A dilute three-dimensional Bose gas with a hard core and one repulsive step

Spinless bosons fill space, with ħ = mass = 1 and a pair potential v(r) that is infinite for r < 0.2, 36 up to r = 1 and 0 beyond. We bound the ground-state energy per particle, e, in the thermodynamic limit, at the densities n = 0.0001, n = 2×10⁻⁷, n = 10⁻¹⁰ and n = 10⁻¹⁹.

Bounds on e are rounded outwards (lower ones down, upper ones up), and the gaps between them come from the printed numbers. Each k² is rounded down.

Solve ∇²f = vf outwards, with sinh(κr)/r and cosh(κr)/r, κ = √v: κ = 6 gives f′/f = 5.001 at r = 1. Matching 1 − a/r gives the scattering length a = 5.001/6.001 = 0.8334. Energies marked * are in units of the dilute limit, 2πna.

Dyson's lemma. If −∇²f + vf = k²f has f > 0 and f′ ≥ 0 up to R, then integrating along rays in the other particles' Voronoi cells gives H ≥ k²X/2, where X counts the particles with a neighbour within R. The others form a packing, so their share is at most √2/(nR³) (Hales), and e ≥ k²(1 − share)/2.

From above, take such an f with f′(b) just above 0, scaled to 1 from b on. Its product over pairs has e = (n/2)∫g(v − ½∇²ln f) (Jackson–Feenberg). The bracket is nonnegative, and as f ≤ 1 the pair distribution obeys g ≤ f²/(1 − h)², with h = n∫(1 − f²). So e ≤ e₂/(1 − h)², where e₂ = (n/2)∫(f′² + vf²).

Quantity | n = 0.0001 | n = 2×10⁻⁷ | n = 10⁻¹⁰ | n = 10⁻¹⁹
na³ | 0.0000579 | 1.16×10⁻⁷ | 5.79×10⁻¹¹ | 5.79×10⁻²⁰
R | 30 | 230 | 3200 | 3.2×10⁶
k² | 0.0000974 | 2.06×10⁻⁷ | 7.63×10⁻¹¹ | 7.62×10⁻²⁰
packed share | 0.524 | 0.5812 | 0.4316 | 0.432
e* ≥ | 0.0442 | 0.0411 | 0.0414 | 0.0413
b | 10 | 80 | 1000 | 10⁶
h | 0.02189 | 0.00270 | 0.000210 | 2.09×10⁻⁷
e₂* | 1.10927 | 1.01263 | 1.0010 | 1.0000
e* ≤ | 1.1595 | 1.0182 | 1.0015 | 1.0001

Cells (Lieb–Yngvason). In Neumann cells of side ℓ, keep a share η of the kinetic energy, with gap Δ = ηπ²/(2ℓ²), and turn the rest into UX, with U = (1 − η)k²/2. In the constant state |0⟩ of p particles, let q be the chance that a pair is within R, and q₀ ≤ 1 its value without walls. Then ⟨X⟩ ≥ x = p(q/q₀)(1 − (1 − q₀)^(p−1)), and counting pairs gives ⟨X²⟩/⟨X⟩ ≤ w = min(p, p(p − 1)q[2 + (p − 2)(4q₀ + (p − 3)q)]/x). Since X ≥ X|0⟩⟨0|X/⟨X⟩, the cell's energy Eₚ is at least the smaller root of E² − (Δ + Uw)E + ΔUx, and E₁ = 0. If Eₚ ≥ μp − c up to a p at which Eₚ ≥ μp, superadditivity extends that to all p, and e ≥ μ − c/(nℓ³). The tables show a few p, and their x, w and Eₚ* use unrounded inputs.

n = 0.0001: ℓ = 28, R = 11, k² = 0.00216 and η = 0.42 give Δ* = 5.05, U* = 1.20 and q = 0.1561. Take μ* = 0.2674.
p | 2 | 4 | 6
x | 0.3122 | 1.438 | 2.835
w | 2.000 | 4.000 | 6.000
Eₚ* | 0.2627 | 0.9808 | 1.614
Eₚ* − μ*p | −0.2721 | −0.0888 | 0.0096
The worst of all p ≤ 6 is p = 2, so e* ≥ 0.2674 − 0.2721/2.1952, which certifies 0.143.

n = 2×10⁻⁷: ℓ = 270, R = 75, k² = 0.00000604 and η = 0.33 give Δ* = 21.3, U* = 1.93 and q = 0.06429. Take μ* = 0.5051.
p | 2 | 3 | 9 | 15
x | 0.1286 | 0.3684 | 3.408 | 7.864
w | 2.000 | 2.470 | 9.000 | 15.00
Eₚ* | 0.2121 | 0.5953 | 4.052 | 7.585
Eₚ* − μ*p | −0.7981 | −0.92 | −0.4939 | 0.0085
The worst of all p ≤ 15 is p = 3, so e* ≥ 0.5051 − 0.92/3.9366, which certifies 0.271.

n = 10⁻¹⁰: ℓ = 4600, R = 690, k² = 7.62×10⁻⁹ and η = 0.18 give Δ* = 80.2, U* = 5.97 and q = 0.01187. Take μ* = 0.9645.
p | 2 | 4 | 9 | 18 | 27
x | 0.02374 | 0.1404 | 0.8136 | 3.249 | 7.015
w | 2.000 | 2.167 | 3.041 | 6.432 | 12.52
Eₚ* | 0.1235 | 0.7273 | 4.132 | 15.01 | 26.05
Eₚ* − μ*p | −1.8055 | −3.1307 | −4.5485 | −2.351 | 0.0085
The worst of all p ≤ 27 is p = 9, so e* ≥ 0.9645 − 4.5485/9.7336, which certifies 0.497.

n = 10⁻¹⁹: ℓ = 1.1×10⁷, R = 400000, k² = 3.9×10⁻¹⁷ and η = 0.031 give Δ* = 2410, U* = 36.1 and q = 0.0001933. Take μ* = 1.7417.
p | 2 | 66 | 133 | 339 | 544
x | 0.0003866 | 0.8238 | 3.349 | 21.41 | 54.09
w | 2.000 | 2.849 | 5.469 | 24.99 | 62.39
Eₚ* | 0.013545 | 28.846 | 116.95 | 718.06 | 1478.3
Eₚ* − μ*p | −3.469855 | −86.1062 | −114.6961 | 127.6237 | 530.8152
The worst of all p ≤ 544 is p = 133, so e* ≥ 1.7417 − 114.6961/133.1, which certifies 0.879.

Result | n = 0.0001 | n = 2×10⁻⁷ | n = 10⁻¹⁰ | n = 10⁻¹⁹
e* ≥, cells reoptimized for Temple's Ux(Δ − Uw)/(Δ − Ux) | 0.112 | 0.241 | 0.477 | 0.878
best gap/upper bound | 88% | 73% | 50% | 12%